Moment bounds for a ligand-bridged chain of ions of spin 1/2, 1 and 1/2, with a hole

The cluster has six orbitals and seven electrons, with model parameters in eV:
- ions A and C: orbital d₁ at ε = 0; U = 4
- ligands L and M: orbital p at ε = −3; U = 3
- ion B: orbitals d₁ and d₂ at ε = −2.8; U = 4, J = 0.6
Each atom has Σ εᵢnᵢ + U Σ nᵢ↑nᵢ↓, plus Kanamori's (U − 5J/2)nᵢnⱼ − 2J Sᵢ·Sⱼ + J(c†ᵢ↑c†ᵢ↓cⱼ↓cⱼ↑ + h.c.) for each pair of its orbitals. The hopping −t Σσ (c†ᵢσ cⱼσ + h.c.) has t = 1 for A(d₁)–L(p), B(d₁)–L(p), B(d₁)–M(p) and C(d₁)–M(p).

E(S) is this finite model's lowest energy with total spin S, measured from −9.4 eV, the rounded minimum without hopping. Do high-degree operators on single atoms or bilinears between atoms give the better lower bound?

Bounds are rounded outwards (lower ones down, upper ones up). Gaps and percentages come from the printed numbers, and those marked ≤ are rounded up.

Writing n(s) for n electrons with spin s, the interacting atoms have these lowest energies at and near their fillings:
- A and C: 0(0) at 0; 1(1/2) at 0; 2(0) at 4
- L and M: 0(0) at 0; 1(1/2) at −3; 2(0) at −3
- B: 1(1/2) at −2.8; 2(0) at −2.2; 2(1) at −3.4; 3(1/2) at 0.6

Without hopping, a lowest state has 0(0) on A, 2(0) on L, 2(1) on B, 2(0) on M and 1(1/2) on C, at −3 − 3.4 − 3. With it, numerical eigenvectors give E(1/2) ≤ −2.6676, E(3/2) ≤ −2.6358 and E(5/2) ≤ −0.6457. For certified lower bounds we minimize ⟨H⟩ over symmetric moments that make ⟨X†Y⟩ positive semidefinite for X and Y in one list for the whole cluster, in a state annihilated by Σnᵢ − 7, by the total Sᶻ − S and S⁺, and by operators that lead to an impossible sector. The list always has 1, c, c† and the bilinears within each atom.

One route adds the bilinears between atoms, which gives the D, Q and G conditions. The other makes each interacting atom's density matrix positive, and adds the spin-½ parts of its cubic operators c†cc and quintic ones c†c†ccc, with adjoints, in which just one orbital, a hopping one, appears an odd number of times. For example, with B's orbitals numbered in order, the commutator of c₁↑ with that atom's energy is −2.8c₁↑ + 4n₁↓c₁↑ + 2.2n₂↑c₁↑ + 2.8n₂↓c₁↑ − 0.6S⁻₂c₁↓ + 0.6c†₁↓c₂↓c₂↑. Spin dressing adds Sᶻc↑ + S⁻c↓, with an ion's spin and another atom's hopping electron.

constraints | moments for each S | seconds | E(1/2) ≥ | E(3/2) ≥ | E(5/2) ≥ | gap/|E(1/2)|
atomic density matrices | 81, 81, 81 | 0.2 | −4.649 | −4.039 | −0.6458 | 74%
those + cubic | 137, 137, 137 | 0.2 | −3.163 | −2.817 | −0.6458 | 19%
those + cubic + quintic | 169, 169, 169 | 0.3 | −3.160 | −2.816 | −0.6458 | 18%
DQG | 314, 314, 314 | 1 | −2.7278 | −2.6359 | −0.6458 | 2.3%
DQG + atomic density matrices | 319, 319, 319 | 1.5 | −2.7252 | −2.6359 | −0.6458 | 2.2%
both routes | 375, 375, 375 | 1.8 | −2.7237 | −2.6359 | −0.6458 | 2.1%
both + spin dressing | 549, 549, 549 | 3.3 | −2.7098 | −2.6359 | −0.6458 | 1.6%

For the doublet, which hopping takes down to −2.67 eV, the atomic route leaves 8.2 times the gap that DQG does. The trial states put the quartet 31.8 meV above the doublet, and the table proves at least 31.7 meV. These are some uncertified optimal moments for S = 1/2, each rounded on its own, where a hop is Σσ (c†c + h.c.).

mean of | first row | with cubic | DQG | last row | trial state, symmetrized
electrons in A(d₁) | 1.000 | 0.947 | 0.933 | 0.929 | 0.923
electrons in L(p) | 1.500 | 1.611 | 1.621 | 1.625 | 1.634
electrons in B(d₁) | 1.000 | 0.885 | 0.889 | 0.890 | 0.887
electrons in B(d₂) | 1.000 | 1.000 | 1.002 | 1.000 | 1.000
spin squared on A | 0.750 | 0.652 | 0.641 | 0.636 | 0.633
spin squared on B | 1.918 | 1.679 | 1.585 | 1.583 | 1.576
hop A(d₁)–L(p) | 1.276 | 1.008 | 0.835 | 0.845 | 0.836
hop L(p)–B(d₁) | 1.073 | 0.902 | 0.939 | 0.934 | 0.935
spin product of A and B | −0.432 | −0.341 | −0.202 | −0.194 | −0.178

Scaling every hopping changes the comparison as follows, leaving out S = 5/2 (within 1 meV throughout).

S | factor | E(S) ≤ | with cubic | gap | DQG | gap
1/2 | 0.25 | −0.4512 | −0.572 | 27% | −0.4879 | 8.1%
1/2 | 0.5 | −1.0754 | −1.356 | 26% | −1.1243 | 4.5%
1/2 | 2 | −6.7280 | −7.304 | 8.6% | −6.7788 | 0.76%
1/2 | 4 | −16.4768 | −16.844 | 2.2% | −16.5031 | 0.16%
3/2 | 0.25 | −0.45705 | −0.5185 | 13% | −0.45706 | ≤0.01%
3/2 | 0.5 | −1.08534 | −1.204 | 11% | −1.08535 | ≤0.01%
3/2 | 2 | −6.31981 | −6.516 | 3.1% | −6.31982 | ≤0.01%
3/2 | 4 | −14.56739 | −14.702 | 0.92% | −14.56740 | ≤0.01%